Bounding an observable with 2-RDM conditions: one Ge–H σ bond and two Ge–S σ bonds of the molecule [GeH3][S][GeH3] with its Ge1–S and S–Ge3 bonds stretched to 3.10 Å

The molecule Ge₂H₆S (SMILES [GeH3][S][GeH3], with its heavy atoms numbered from the left), with its Ge1–S and S–Ge3 bonds stretched from 2.21 to 3.10 Å. Bond lengths in Å: Ge3–H9 1.50. We keep 6 electrons in 6 localized RHF/def2-SVP orbitals, and freeze the other 80. Filled in the mean field: 1 = σ(Ge3–H9), 2 = σ(Ge1–S), 3 = σ(S–Ge3). Empty: 4 = σ*(Ge1–S), 5 = σ*(S–Ge3), 6 = σ*(Ge3–H9).

H = Σ h_pq E_pq + ½ Σ (pq|rs)(E_pq E_rs − δ_qr E_ps), where E_pq = a_p†a_q + b_p†b_q, and a and b annihilate up and down electrons. Our bounds are for this finite model, defined by these rounded integrals, with h_pq = h_qp, (pq|rs) = (qp|rs) = (rs|pq) and all others zero. Repulsion integrals under 5 were replaced by their mean field. All energies are in millihartree.
h11 = −1840, h22 = −1560, h33 = −1698, h44 = −1161, h55 = −1427, h66 = −1213, h12 = −3, h13 = −33, h15 = 49, h16 = 11, h23 = −45, h24 = 200, h26 = 5, h35 = −57, h36 = −29, h45 = 10, h46 = 3, h56 = 107
(11|11) = 572, (11|22) = 136, (11|33) = 208, (11|44) = 122, (11|55) = 264, (11|66) = 482, (22|22) = 378, (22|33) = 280, (22|44) = 315, (22|55) = 226, (22|66) = 143, (33|33) = 378, (33|44) = 226, (33|55) = 315, (33|66) = 222, (44|44) = 317, (44|55) = 187, (44|66) = 127, (55|55) = 317, (55|66) = 268, (66|66) = 450
(13|13) = 6, (15|15) = 17, (16|16) = 113, (23|23) = 13, (24|24) = 92, (25|25) = 7, (34|34) = 7, (35|35) = 92, (36|36) = 12, (45|45) = 5, (56|56) = 18
(11|13) = −8, (11|15) = 6, (11|16) = −83, (11|23) = 5, (11|24) = −11, (11|35) = −65, (11|36) = 37, (11|56) = 6, (22|15) = −12, (22|16) = 10, (22|23) = 6, (22|24) = −39, (22|26) = −5, (22|35) = 74, (22|36) = −11, (22|56) = −17, (33|13) = 11, (33|15) = −19, (33|16) = 26, (33|23) = 6, (33|24) = −74, (33|35) = 39, (33|36) = −8, (33|56) = −21, (44|15) = −9, (44|16) = 7, (44|24) = 9, (44|35) = 54, (44|36) = −8, (44|56) = −13, (55|13) = 8, (55|15) = −6, (55|16) = 32, (55|24) = −54, (55|35) = −9, (55|56) = −6, (66|16) = −70, (66|24) = −15, (66|35) = −64, (66|36) = 30, (66|56) = 6
(13|15) = −8, (13|16) = 15, (13|35) = −6, (13|56) = −8, (15|36) = −6, (15|56) = 14, (16|35) = −12, (16|36) = −7, (16|56) = −6, (23|25) = 9, (23|34) = −9, (23|45) = −7, (24|35) = −36, (24|36) = 7, (24|56) = 6, (25|34) = −6, (25|45) = −5, (34|45) = 5, (35|36) = −16, (35|56) = −7, (36|56) = −8

We want two-sided bounds on A = s4, the probability that σ*(Ge1–S) is singly occupied, in the lowest singlet. Which conditions matter for it? The variational 2-RDM (two-electron reduced density matrix) lower bound, or bootstrap, is a semidefinite program. Its unknowns are the one- and two-body moments (expectation values), and it minimizes ⟨H⟩ under conditions that the true state meets. The moments that it finds, the minimizer, need not be those of any state. They can be taken real, and averaged over spin rotations. We start with the sum rules ⟨N⟩ = 6, ⟨E_pq N⟩ = 6⟨E_pq⟩ and ⟨S²⟩ = 0, and with ⟨O†O⟩ ≥ 0 for every O that removes two electrons (the P condition), adds two (Q) or moves one (G). To bound A, we minimize ⟨A⟩ or ⟨−A⟩ instead, with the ceiling ⟨H⟩ ≤ −6462.65, which is just above the energy of the trial state. At each step we try further conditions, going on to larger ones, up to a limit, if none gains much. We shortlist them by their results, and from that list keep the cheapest that narrows the range at least two thirds as much as the best. Tables also give the gain in the energy bound.

For orbital 1, say, α1 = a1†a1, β1 = b1†b1, α1′ = 1 − α1, n1 = E11, m1 = 2 − n1, S1 is its spin, and z1, s1 and d1 project on zero, single and double occupation. A configuration lists the number of electrons in each orbital. We compare with a trial state, here the lowest singlet eigenvector, at −6462.655. Its main configurations, with their weights rounded down, are 222000 91.2%, 220020 3.3%, 202200 3.0%, 022002 0.79%, 211110 0.71%, 220011 0.24%. Numbers are computed in floating point unless they are called proved. Proved bounds are rounded outwards. Unproved energies and gains can be off by 1 in their last digit, as we round them so that they add up. Working uses the printed numbers, an expectation value given without working uses the unrounded moments, and a 0 may be a small number rounded.

The trial state has ⟨A⟩ = 0.0086. Adding λA to H, made Hermitian, would change its energy by λ⟨A⟩ − ½χλ² to second order, with χ = 0.0407 per hartree. So actual states with a small extra energy g can shift ⟨A⟩ by about √(2χg). P, Q and G bound the energy by −6465.981, which is g = 3.331 below the ceiling, and that suggests a range of ±0.0165. Diagonalizing H + λA for all λ shows that actual singlet states within that g shift it by −0.0085 and +0.0265 at most.

Step 1. The range is 0.0000 to 0.0424, a width of 0.0424. We always look at the end that is further from the trial state's value. Here that is the upper end, the minimizer of ⟨−A⟩. We show a few of the moments, rounded, in units of 10⁻⁴. We mostly pick ones that differ a lot from the trial state's, or that A or a test below depends on.
moment | meaning | trial state | minimizer
n4 | electrons in σ*(Ge1–S) | 731 | 1112
s4 | σ*(Ge1–S) singly occupied | 86 | 424
m1n5 | holes in σ(Ge3–H9) times electrons in σ*(S–Ge3) | 28 | 316
m2n4 | holes in σ(Ge1–S) times electrons in σ*(Ge1–S) | 1370 | 1700
m3n4 | holes in σ(S–Ge3) times electrons in σ*(Ge1–S) | 139 | 643
E42 | an electron from σ(Ge1–S) to σ*(Ge1–S) | 300 | 625
E42E53 | electrons from σ(Ge1–S) to σ*(Ge1–S) and from σ(S–Ge3) to σ*(S–Ge3) | 1388 | 2100
Against the trial state, the minimizer changes the terms of H that move no electrons by +11.44. Among the others, it saves most on moving two electrons from σ(Ge1–S) and σ(S–Ge3) to σ*(Ge1–S) and σ*(S–Ge3) (−5.81).
With K = n4 + n5 + n6 electrons excited, ⟨K(K − 1)⟩/⟨K⟩ would be 1 for double excitations alone. It is 1.08 in the trial state and 1.60 in the minimizer, whose excitations come in larger bunches.

In the first two steps we search separately for broken equations ⟨[H, E_pq]⟩ = 0, and may reserve a numbered test for one of them, even if other kinds of test promise more. To find the other numbered tests, we scan thousands of simple inequalities at the minimizer, and pick a few that it breaks, favouring short ones with a large estimated gain.

(1) An eigenstate's energy doesn't change to first order when σ*(Ge1–S) is rotated into σ(Ge1–S), so ⟨[H, E24]⟩ = 0. We write out the commutator's largest terms, with the moments as plain numbers, and add the others last.
⟨[H, E24]⟩ = ⟨−390 E42 − 48 E42² − 139 m3 + 103 n5 + 69.5 m3n4 + 20 E42E53 + 24 m2n4 + …⟩ = −390(0.0625) − 48(−0.3556) − 139(0.1146) + 103(0.0969) + 69.5(0.0643) + 20(0.21) + 24(0.17) + (−13.21) ≈ −13.72, which is impossible.

(2) An odd number of electrons in σ(Ge3–H9), σ*(S–Ge3) and σ*(Ge3–H9) leaves a net spin. With Y = m1 − n5 − n6 + 1 and T = S1 − S5 − S6, Y + 2Tz is odd, so its square is at least 1, and averaging over rotations gives 3Y² + 4T² ≥ 3.
⟨Y²⟩ = ⟨1 + 3 m1 − n5 − n6 + 2 z1 + 2 d5 + 2 d6 − 2 m1n5 − 2 m1n6 + 2 n5n6⟩ = 10000 + 3(233) − 969 − 238 + 2(111) + 2(390) + 2(105) − 2(316) − 2(425) + 2(150) = 9522
⟨T²⟩ = ⟨¾ s1 + ¾ s5 + ¾ s6 − 2 S1·S5 − 2 S1·S6 + 2 S5·S6⟩ = ¾(12) + ¾(189) + ¾(27) − 2(26) − 2(−2) + 2(−20) = 83
⟨3Y² + 4T² − 3⟩ = 3(9522) + 4(83) − 30000 = −1102, which is impossible. The trial state gives 8.7.

(3) X = n4 − m2, the electrons in σ(Ge1–S) and σ*(Ge1–S) less 2, takes integer values, so X² ≥ X.
⟨X⟩ = ⟨n4 − m2⟩ = 1112 − 940 = 172
⟨X²⟩ = ⟨m2 + n4 + 2 z2 + 2 d4 − 2 m2n4⟩ = 940 + 1112 + 2(363) + 2(344) − 2(1700) = 66
⟨½X(X − 1)⟩ = ½(66) − ½(172) = −53, which is impossible. The trial state gives 5.6.

Erdahl's T1 condition is ⟨O†O + OO†⟩ ≥ 0 for any sum O of products of three annihilators. The three-body terms cancel. T2 is like T1, but for products of a creator followed by two annihilators. Three sets in braces give the orbitals for each of O's three factors. Doublet or quartet limits O to that spin. We can ask that a few orbitals have a positive reduced density matrix, with only the electron numbers and spins that the other orbitals can complete. Its higher moments are new unknowns, shared with any other condition on those orbitals. A triangle inequality says that the probabilities of an occupation pattern on three spin orbitals and of its opposite have a nonnegative sum. The Brillouin conditions are ⟨[H, E_pq]⟩ = 0, which holds in any eigenstate.
A condition's cost is its number of Lagrange multipliers: one for an equation or inequality, and r(r + 1)/2 for each spin block with r rows, which makes 2034 for P, Q and G.
To search for good orbitals for a type of condition, we estimate the gains of many choices for the end that we look at, solve with up to three of the most promising, and list the best for that end. Other candidates may just take the orbitals of a numbered test. In all we solve with 16 conditions, and list 10.
condition | cost | energy gain | least ⟨A⟩ | greatest ⟨A⟩ | width
(1) alone | 1 | 0.000 | 0.0000 | 0.0416 | 0.0416
(3) for every choice of orbitals | 15 | 0.000 | 0.0000 | 0.0407 | 0.0407
Brillouin conditions | 15 | 0.000 | 0.0001 | 0.0413 | 0.0412
density matrix of {2,4} | 15 | 0.002 | 0.0000 | 0.0388 | 0.0388
(2) for every choice of orbitals | 60 | 0.649 | 0.0000 | 0.0373 | 0.0373
density matrix of {1,5,6} | 105 | 1.103 | 0.0000 | 0.0329 | 0.0329
quartet T2 on {1,4,5,6}†{2,4,5}{3,4,5} | 300 | 0.960 | 0.0007 | 0.0373 | 0.0366
T1 on {3,6}{3,5,6}{1,2,3,5} | 328 | 1.297 | 0.0000 | 0.0298 | 0.0298
T2 on {4,5,6}†{2,3}{4,5} | 378 | 1.033 | 0.0010 | 0.0375 | 0.0365
all triangle inequalities | 440 | 0.723 | 0.0000 | 0.0356 | 0.0356
The Brillouin conditions close 0% of the energy gap, and 3% of the range. We keep the density matrix of {1,5,6}.

Step 2. We look at the upper end, the minimizer of ⟨−A⟩.
moment | meaning | trial state | minimizer
s4 | σ*(Ge1–S) singly occupied | 86 | 329
m1n4 | holes in σ(Ge3–H9) times electrons in σ*(Ge1–S) | 14 | 388
m2n4 | holes in σ(Ge1–S) times electrons in σ*(Ge1–S) | 1370 | 1649
S2·S5 | spin correlation of σ(Ge1–S) and σ*(S–Ge3) | 17 | 62
E42E53 | electrons from σ(Ge1–S) to σ*(Ge1–S) and from σ(S–Ge3) to σ*(S–Ge3) | 1388 | 2022
⟨K(K − 1)⟩/⟨K⟩ is 1.51, against 1.08 in the trial state.

(4) The spin of σ(Ge1–S) can couple to σ*(S–Ge3) only while that holds one electron, and S2·S5 is −¾ in a singlet and ¼ in a triplet. So S2·S5 ≤ ¼ s5.
⟨¼ s5 − S2·S5⟩ = ¼(148) − 62 = −25, which is impossible. The trial state gives 11.4.

(5) This tests a diagonal element of T1 on σ(Ge1–S) and σ*(Ge1–S), with u = a2a4b4, writing (u,v) for ⟨u†v + vu†⟩.
(u,u) = ⟨α2α4β4 + α2′α4′β4′⟩ = ⟨½ m2 + d4 − ½ m2n4⟩ = ½(899) + 347 − ½(1649) = −28, which is impossible. The trial state gives 3.6.

Braces limit O to some orbitals. The stability condition is ⟨[O†, [H, O]]⟩ ≥ 0 for every combination O of the E_pq, which keeps N and S and so can't lower the energy.
We solve with 12 conditions, and list 8.
condition | cost | energy gain | least ⟨A⟩ | greatest ⟨A⟩ | width
(4) alone | 1 | 0.009 | 0.0000 | 0.0322 | 0.0322
T1 on {2}{4}{4} | 1 | 0.001 | 0.0000 | 0.0314 | 0.0314
Brillouin conditions | 15 | 0.008 | 0.0001 | 0.0319 | 0.0318
(4) for every choice of orbitals | 30 | 0.066 | 0.0000 | 0.0321 | 0.0321
T1 on {3,4}{3,4}{2,4,5} | 58 | 0.163 | 0.0000 | 0.0296 | 0.0296
T1 on {2,3,4,5} | 220 | 0.722 | 0.0012 | 0.0270 | 0.0258
quartet T2 on {1,2,3,4,6}†{2,4,5}{3,4,5} | 465 | 0.720 | 0.0018 | 0.0268 | 0.0250
stability condition | 666 | 0.000 | 0.0000 | 0.0329 | 0.0329
We keep T1 on {2,3,4,5}.

Step 3. We look at the upper end, the minimizer of ⟨−A⟩.
moment | meaning | trial state | minimizer
m2 | holes in σ(Ge1–S) | 732 | 930
s4 | σ*(Ge1–S) singly occupied | 86 | 270
m1n4 | holes in σ(Ge3–H9) times electrons in σ*(Ge1–S) | 14 | 339
n4n6 | electrons in σ*(Ge1–S) times electrons in σ*(Ge3–H9) | 18 | 359
E42E53 | electrons from σ(Ge1–S) to σ*(Ge1–S) and from σ(S–Ge3) to σ*(S–Ge3) | 1388 | 2019
⟨K(K − 1)⟩/⟨K⟩ is 1.42, against 1.08 in the trial state.

(6) This tests the amplitude for moving a pair from σ(Ge1–S) to σ*(Ge1–S) with the T2 operators u = E64a4 and v = E62a2.
(u,u) = ⟨½ n6 + d4 − ½ n4n6⟩ = ½(228) + 338 − ½(359) = 272.5
(v,v) = ⟨1 − m2 − ½ n6 + z2 + ½ m2n6⟩ = 10000 − 930 − ½(228) + 338 + ½(306) = 9447
(u,v) = ⟨½ E42²⟩ = ½(−3526) = −1763
For O = 5u + v, (O,O) = 25(272.5) + 9447 + 10(−1763) = −1370.5, which is impossible. The trial state gives 2490.

T2′ extends T2 by letting each of its two squares add its own single annihilators, on any of the same orbitals, to O.
We solve with 17 conditions, and list 9.
condition | cost | energy gain | least ⟨A⟩ | greatest ⟨A⟩ | width
Brillouin conditions | 15 | 0.008 | 0.0016 | 0.0258 | 0.0242
quartet T2 on {1,2,3} | 45 | 0.019 | 0.0012 | 0.0268 | 0.0256
density matrix of {2,4,6} | 105 | 0.063 | 0.0014 | 0.0267 | 0.0253
(6) for every choice of orbitals | 120 | 0.015 | 0.0012 | 0.0269 | 0.0257
density matrices of {1,3,6} and {2,4,6} | 210 | 0.276 | 0.0018 | 0.0248 | 0.0230
T2′ on {1,3,6} | 606 | 0.082 | 0.0013 | 0.0264 | 0.0251
T1 on {1,2,3,5,6} | 875 | 0.495 | 0.0020 | 0.0226 | 0.0206
density matrices of {1,2,3,6} and {1,3,5,6} | 1720 | 0.736 | 0.0030 | 0.0204 | 0.0174
T2 on {1,2,4}†{1,3,5}{1,3,4,5,6} | 2394 | 0.286 | 0.0021 | 0.0245 | 0.0224
We keep the density matrices of {1,2,3,6} and {1,3,5,6}.

Step 4. We look at the upper end, the minimizer of ⟨−A⟩.
moment | meaning | trial state | minimizer
s4 | σ*(Ge1–S) singly occupied | 86 | 204
n4n6 | electrons in σ*(Ge1–S) times electrons in σ*(Ge3–H9) | 18 | 45
S2·S3 | spin correlation of σ(Ge1–S) and σ(S–Ge3) | −45 | −104
S4·S5 | spin correlation of σ*(Ge1–S) and σ*(S–Ge3) | −40 | −102
E42E53 | electrons from σ(Ge1–S) to σ*(Ge1–S) and from σ(S–Ge3) to σ*(S–Ge3) | 1388 | 1932

(7) This tests the amplitude for moving an electron from σ*(S–Ge3) to σ*(Ge3–H9) with the T2 operators u = E46a1, v = E45a1 and w = E46a5.
(u,u) = ⟨n6 + ½ m1n4 − ½ m1n6 − ½ n4n6 − 2 S4·S6⟩ = 219 + ½(24) − ½(359) − ½(45) − 2(−1) = 31
(v,v) = ⟨n5 + ½ m1n4 − ½ m1n5 − ½ n4n5 − 2 S4·S5⟩ = 914 + ½(24) − ½(38) − ½(199) − 2(−102) = 1011.5
(w,w) = ⟨n4 − ½ n4n5 − ½ n4n6 + ½ n5n6 − 2 S4·S6⟩ = 868 − ½(199) − ½(45) + ½(52) − 2(−1) = 774
(u,v) = ⟨E65 − ½ E65m1 + E45E64⟩ = −179 − ½(−14) + (−12) = −184
(u,w) = ⟨−½ E51n4 + ½ E51n6⟩ = −½(−123) + ½(0) = 61.5
(v,w) = ⟨−½ E41E64 + ½ E51E65⟩ = −½(−15) + ½(−13) = 1
For O = 11u + 2v − w, (O,O) = 121(31) + 4(1011.5) + 774 + 44(−184) − 22(61.5) − 4(1) = −882, which is impossible. The trial state gives 1324.

We solve with 17 conditions, and list 10. From a long list like this one we also drop some at random, but never the best of all for that end.
condition | cost | energy gain | least ⟨A⟩ | greatest ⟨A⟩ | width
(7) alone | 1 | 0.002 | 0.0030 | 0.0203 | 0.0173
Brillouin conditions | 15 | 0.004 | 0.0034 | 0.0196 | 0.0162
quartet T2 on {2,3,5,6}†{2,4,5,6}{3,4,5,6} | 820 | 0.126 | 0.0033 | 0.0189 | 0.0156
density matrix of {1,4,5,6} | 860 | 0.070 | 0.0033 | 0.0196 | 0.0163
density matrix of {2,3,4,5} | 860 | 0.207 | 0.0037 | 0.0178 | 0.0141
T2 on {1,3,4,5,6}†{2,4}{3,5} | 1030 | 0.023 | 0.0032 | 0.0199 | 0.0167
quartet T2 on {2,3,4,5,6} | 1275 | 0.169 | 0.0037 | 0.0187 | 0.0150
T2′ on {2,3,4,5}†{2,3,4}{2,4,5} | 2380 | 0.077 | 0.0034 | 0.0196 | 0.0162
all of T1 | 2695 | 0.172 | 0.0037 | 0.0186 | 0.0149
T2 on {1,2,3,4,5,6}†{2,3,4}{2,4,5,6} | 8745 | 0.368 | 0.0044 | 0.0166 | 0.0122
We keep T2 on {1,2,3,4,5,6}†{2,3,4}{2,4,5,6}.

For comparison, we add whole conditions to P, Q and G in place of ours.
condition | cost | energy gap | width | width with the Brillouin conditions too
all of T1 | 2695 | 0.757 | 0.0174 | 0.0164
all of T2′ | 30201 | 0.159 | 0.0081 | 0.0076

For the conditions that we kept, the Lagrange multipliers write A and −A as constants plus terms with nonnegative expectation values (sum-of-squares certificates, too long to print). Rounding them and the trial state, checking in exact arithmetic and rounding the result outwards proves 0.0043 ≤ ⟨A⟩ ≤ 0.0167.